Boundary terms in a cluster bound for the Hubbard model on a chain with pentagons and three sites per cell at n = 1

Spin-½ electrons move on an infinite one-dimensional lattice with sites A, B and C in each cell. Each cell's bonds, with the far end's cell offset in brackets, are of three types:
  α: A–C
  β: B–C, B–A(1)
  γ: A–C(1)
Coordination numbers are 3 for A and C, and 2 for B.

  H = −Σ_bonds t T_ij + Σ_sites U d_i,

with T_ij = Σ_σ (c†_iσ c_jσ + h.c.), n_i = n_i↑ + n_i↓ and d_i = n_i↑ n_i↓. Here t = 1 and U = 4. There is n = 1 electron per site, and e is the ground-state energy per site.

Take the cluster A0 B0 A1 B1 C1, with sites numbered 1 to 5 in that order. Sites are named by position, so B1 is site B of cell 1. Which equalities between the means of equivalent operators raise its lower bound on e most, once the weights of H's own terms are optimized?

Bounds are rounded outwards (lower ones down, upper ones up). Gaps and percentages come from the printed numbers.

Averaging a ground state over the lattice's symmetries keeps its energy and gives equivalent terms equal means. The equivalent sites are A ~ C. So if a cluster operator h has the same total coefficient, for each type of term, as one cell of H − μ Σ n_i, then 3e − 3μ = ⟨h⟩, which is at least the lowest level λ of h over all sectors of particle number and Sᶻ. Each bound has its own best μ, and a cluster's means refer to a mixture of the lowest states of h with the right density. The cluster has the bonds α 35, β 23 45, γ 15. Equal weights give
  h = −(T_15 + T_23 + T_35 + T_45) + (8/3)(d_1 + d_3 + d_5) + 2(d_2 + d_4) − μ[(2/3)(n_1 + n_3 + n_5) + 0.5(n_2 + n_4)],
and e ≥ −1.0452 at μ ≈ 2.00. The largest sector has 100 states. Some of the means that should agree are (uncertified)
  d_1 0.083, d_3 0.146, d_5 0.167;
  d_2 0.129, d_4 0.103;
  T_23 1.627, T_45 1.243.
The optimized weights, at μ = 2, round to
  h = −T_35 − 0.09 T_23 − 1.91 T_45 − T_15 − 0.15 d_1 + 0.34 d_3 + 7.81 d_5 + 0.24 d_2 + 3.76 d_4 + 0.08 n_1 − 0.17 n_3 − 3.91 n_5 − 0.12 n_2 − 1.88 n_4.
With 0, 1, 2, … electrons the lowest levels are about 0.00, −5.34, −8.29, −8.57, −8.721, −8.716, −8.713, −8.56, −8.28, −5.33, 0.00. The proved minimum gives e ≥ [−8.7209 + 2 × 3]/3 ≥ −0.9070. A separate certificate, not shown, has less rounded coefficients, and its own minimum over all particle numbers gives −0.9055.

Upper bounds come from trial states. Uncorrelated sites, filled at random so as to minimize just the on-site terms, have energy 0. A Hartree–Fock state in a quadrupled cell (local spins up to 0.38, hardly any net spin) gives e ≤ −0.5603. Matrix-product states of bond dimension 16, 40 and 100 give e ≤ −0.6400, −0.6572 and −0.6619. A gap is the distance from a lower bound to −0.6619, relative to the energy 0.6619 gained over the uncorrelated sites.

If operators F and G are equivalent in the lattice, a multiple of F − G may be added to h, and the best one forces ⟨F⟩ = ⟨G⟩. We write S_i for the spin at i, P_ij = c†_i↑ c†_i↓ c_j↓ c_j↑ + h.c., X_ij = Σ_σ (c†_iσ c_jσ + h.c.) n_i,−σ, Y_ij = Σ_σ (c†_iσ c_jσ + h.c.)(n_i,−σ − n_j,−σ)², S_ij = ½ c†_i σ c_j + h.c. (σ being the Pauli matrices) and R_kij = c†_k↑ c†_k↓ (c_i↓ c_j↑ + c_j↓ c_i↑) + h.c. For the five types of operator whose means disagree most, among simple ones on up to three orbitals, imposing just the most violated relation gives
  n_1 T_25 − n_5 T_12, with mean 1.030: e ≥ −0.8996;
  T_25 − T_12, with mean 0.845: e ≥ −0.8997;
  Y_25 − Y_12, with mean 0.650: e ≥ −0.8995;
  X_34 − X_12, with mean 0.535: e ≥ −0.9005;
  X_43 − X_21, with mean 0.470: e ≥ −0.9012.
Each step below makes such trials and keeps the best, reoptimizing all coefficients. An arrow is a translation, and ~ another symmetry.
step | F | G | their sites | ⟨F⟩, ⟨G⟩ before | both after | lower bound | its rise as a share of the starting gap
1 | Y_25 | Y_12 | B0 C1 ~ A0 B0 | 0.000, −0.650 | −0.008 | −0.8995 | 2.5%
2 | S_3·S_4 | S_1·S_2 | A1 B1 → A0 B0 | 0.088, −0.189 | 0.025 | −0.8907 | 3.6%
3 | X_34 | X_12 | A1 B1 → A0 B0 | 0.087, −0.038 | 0.066 | −0.8898 | 0.4%
4 | S_3·S_25 | S_5·S_34 | A1 B0 C1 ~ C1 A1 B1 | −0.174, −0.237 | −0.211 | −0.8874 | 1.0%
5 | R_512 | R_125 | C1 A0 B0 ~ A0 B0 C1 | −0.006, −0.046 | −0.010 | −0.8865 | 0.4%
6 | S_2·S_34 | S_4·S_25 | B0 A1 B1 ~ B1 B0 C1 | 0.271, 0.247 | 0.241 | −0.8863 | 0.1%
7 | Y_23 | Y_45 | B0 A1 ~ B1 C1 | 1.259, 1.233 | 1.232 | −0.8860 | 0.1%
8 | n_1 S_2·S_5 | n_5 S_1·S_2 | A0 B0 C1 ~ C1 A0 B0 | 0.036, 0.015 | 0.029 | −0.8854 | 0.2%
9 | P_12 | P_34 | A0 B0 → A1 B1 | 0.018, −0.012 | −0.010 | −0.8850 | 0.2%

At step 4 the largest mismatch, 0.087 between X_25 and X_21, would have gained 0.0005, against 0.0024 for the one kept.

Optimizing the weights of H's terms imposes 7 relations and gives −0.9055. Whole families add to that:
family | more relations | lower bound | share of that gap closed
+ R_kij | 7 | −0.8937 | 4.8%
+ S_i·S_j | 3 | −0.8959 | 3.9%
+ n_k S_i·S_j | 7 | −0.8960 | 3.9%
+ S_k·S_ij | 7 | −0.8960 | 3.9%
+ X_ij | 9 | −0.8968 | 3.6%
+ d_k S_i·S_j | 7 | −0.8970 | 3.5%
+ Y_ij | 3 | −0.8971 | 3.4%
+ n_k T_ij | 7 | −0.8978 | 3.2%
+ d_k T_ij | 7 | −0.8983 | 3.0%
+ P_ij | 3 | −0.8988 | 2.8%
+ T_ij | 2 | −0.8996 | 2.4%
+ n_i n_j | 3 | −0.9009 | 1.9%
+ n_i d_j | 9 | −0.9016 | 1.6%
+ n_k n_i n_j | 2 | −0.9027 | 1.1%
+ d_i d_j | 3 | −0.9037 | 0.7%
+ the families on up to two orbitals together | 35 | −0.8840 | 8.8%
+ the families on up to three orbitals together | 79 | −0.8795 | 11%
The first eight families' largest mismatches at the optimized weights are R_512 0.000 against R_125 −0.185; S_3·S_4 0.092 against S_1·S_2 −0.216; n_1 S_2·S_5 0.031 against n_5 S_1·S_2 −0.216; S_1·S_25 0.140 against S_5·S_12 0.000; X_34 0.113 against X_12 −0.422; d_5 S_3·S_4 0.002 against d_3 S_2·S_5 −0.021; Y_25 0.000 against Y_12 −0.650; n_1 T_25 0.185 against n_5 T_12 −0.845.
The last row took 4 s from a warm start, and the nine chosen relations reach 79% of its gain over their starting point.

The gap 0.2176 of the best bound splits among the terms of H by the difference of their uncertified means:
term | coefficient per site | mean in the bound | in the best trial state | part of the gap
d_i on A and C | 8/3 | 0.135 | 0.117 | −0.048
d_i on B | 4/3 | 0.123 | 0.104 | −0.025
T_ij on α bonds | −1/3 | 0.622 | 0.600 | 0.007
T_ij on β bonds | −2/3 | 1.432 | 0.938 | 0.329
T_ij on γ bonds | −1/3 | 0.728 | 0.862 | −0.045

Result: −0.8795 ≤ e ≤ −0.6619, a gap of 33%. The lower bound comes from adding the families on up to three orbitals together, by a separate certificate that is not shown. The best mean-field energy found, −0.5603, is too high by 0.1016 to 0.3192.